Sharing the kinetic energy among the terms of the potential −4/√r + r

In the continuum in three dimensions, H = −∇² + V(r) (ħ = 1, mass ½), with V(r) = −4/√r + r. Bound the lowest level E for ℓ = 0, ℓ = 2 and ℓ = 4 by splitting H into two one-term problems. Errors, in brackets, are relative to the kinetic energy.

Bounds are rounded outwards (lower ones down, upper ones up), and the scaled levels ε are rounded down. Errors come from the printed numbers.

Give each term a share x of T = −∇². The lowest level of a sum is at least the sum of the lowest levels, which by scaling are 4^(4/3) ε/x^(1/3) for −4/√r and x^(1/3) ε for r. Each ε is the level for coefficients of unit size. It depends on λ, where the centrifugal term is (λ² − ¼)/r². Validated node counts bound ε from below. The best shares make ⟨T⟩ equal in the pieces' own ground states. Next, λ²/r² can have its own shares y, so that a piece's kinetic part is proportional to x(−d²/dr² − 1/(4r²)) + yλ²/r², and its own λ is λ√(y/x). The best y make the pieces agree on ⟨1/r²⟩ too. Moments are uncertified, as is a piece's slack, which is its energy in the true state minus its lowest level. Errors are measured from the middle of the true level's interval.

For ℓ = 0, λ = 0.5, and the true level has −1.542185 < E < −1.542184, ⟨T⟩ ≈ 1.61 and ⟨1/r²⟩ ≈ 2.66. With ε = −0.438042 and 2.3381, equal shares give −3.504 + 1.856, or E ≥ −1.65 (6.7%), and ⟨T⟩ ≈ 2.34 and 1.24. Shares 0.662 and 0.338 give −3.1914 + 1.6287, or E ≥ −1.563 (1.3%), with ⟨T⟩ ≈ 1.61 and 1.61, and ⟨1/r²⟩ ≈ 2.85 and 2.32. With both kinds of share:
term | x | y | own λ | ε | level | ⟨1/r²⟩ | share of slack
−4/√r | 0.6 | 0.748 | 0.55827 | −0.423571 | −3.1888 | 2.68 | 44%
r | 0.4 | 0.252 | 0.39686 | 2.22067 | 1.6362 | 2.68 | 56%
This sums to E ≥ −1.553 (0.67%), so y removes 48% of the error. The radial function exp(−½(r/b)²) has ⟨H⟩ ≈ 1.5/b² − 4.09106/√b + 1.12838b. At b = 0.973 that is 1.5844 − 4.1474 + 1.0979, so E ≤ −1.465 (4.8%). The radial function exp(−½(r/b)^1.4) has ⟨H⟩ ≈ 0.716131/b² − 3.4709354/√b + 1.6464761b. At b = 0.667 that is 1.609685 − 4.249948 + 1.098200, so E ≤ −1.54206 (0.0077%).

For ℓ = 2, λ = 2.5, and the true level has 1.694170 < E < 1.694171, ⟨T⟩ ≈ 1.89 and ⟨1/r²⟩ ≈ 0.230. With ε = −0.221506 and 4.24818, equal shares give −1.7720 + 3.3718, or E ≥ 1.599 (5.0%), and ⟨T⟩ ≈ 1.18 and 2.25. Shares 0.351 and 0.649 give −1.99387 + 3.67805, or E ≥ 1.6841 (0.53%), with ⟨T⟩ ≈ 1.89 and 1.89, and ⟨1/r²⟩ ≈ 0.243 and 0.224. With both kinds of share:
term | x | y | own λ | ε | level | ⟨1/r²⟩
−4/√r | 0.24 | 0.386 | 3.1705 | −0.194529 | −1.98759 | 0.230
r | 0.76 | 0.614 | 2.2471 | 4.03317 | 3.68059 | 0.230
This sums to E ≥ 1.6930 (0.062%), so y removes 88% of the error. The radial function r² exp(−½(r/b)^1.6) has ⟨H⟩ ≈ 1.895824/b² − 2.651223/√b + 2.449693b. At b = 1 that is 1.895824 − 2.651223 + 2.449693, so E ≤ 1.69430 (0.0069%).

For ℓ = 4, λ = 4.5, and the true level has 3.667666 < E < 3.667667, ⟨T⟩ ≈ 2.31 and ⟨1/r²⟩ ≈ 0.0966. With ε = −0.159171 and 5.79442, equal shares give −1.273 + 4.599, or E ≥ 3.32 (15%), and ⟨T⟩ ≈ 0.849 and 3.07. Shares 0.236 and 0.764 give −1.63546 + 5.29714, or E ≥ 3.6616 (0.26%), with ⟨T⟩ ≈ 2.31 and 2.31, and ⟨1/r²⟩ ≈ 0.100 and 0.0956. With both kinds of share:
term | x | y | own λ | ε | level | ⟨1/r²⟩
−4/√r | 0.14 | 0.252 | 6.0374 | −0.133592 | −1.633620 | 0.0968
r | 0.86 | 0.748 | 4.1968 | 5.57423 | 5.300917 | 0.0966
This sums to E ≥ 3.66729 (0.016%), so y removes 94% of the error. The radial function r⁴ exp(−½(r/b)^1.6) has ⟨H⟩ ≈ 2.680944/b² − 2.2588968/√b + 3.280526b. At b = 1.08 that is 2.298477 − 2.173624 + 3.542968, so E ≤ 3.66783 (0.0071%).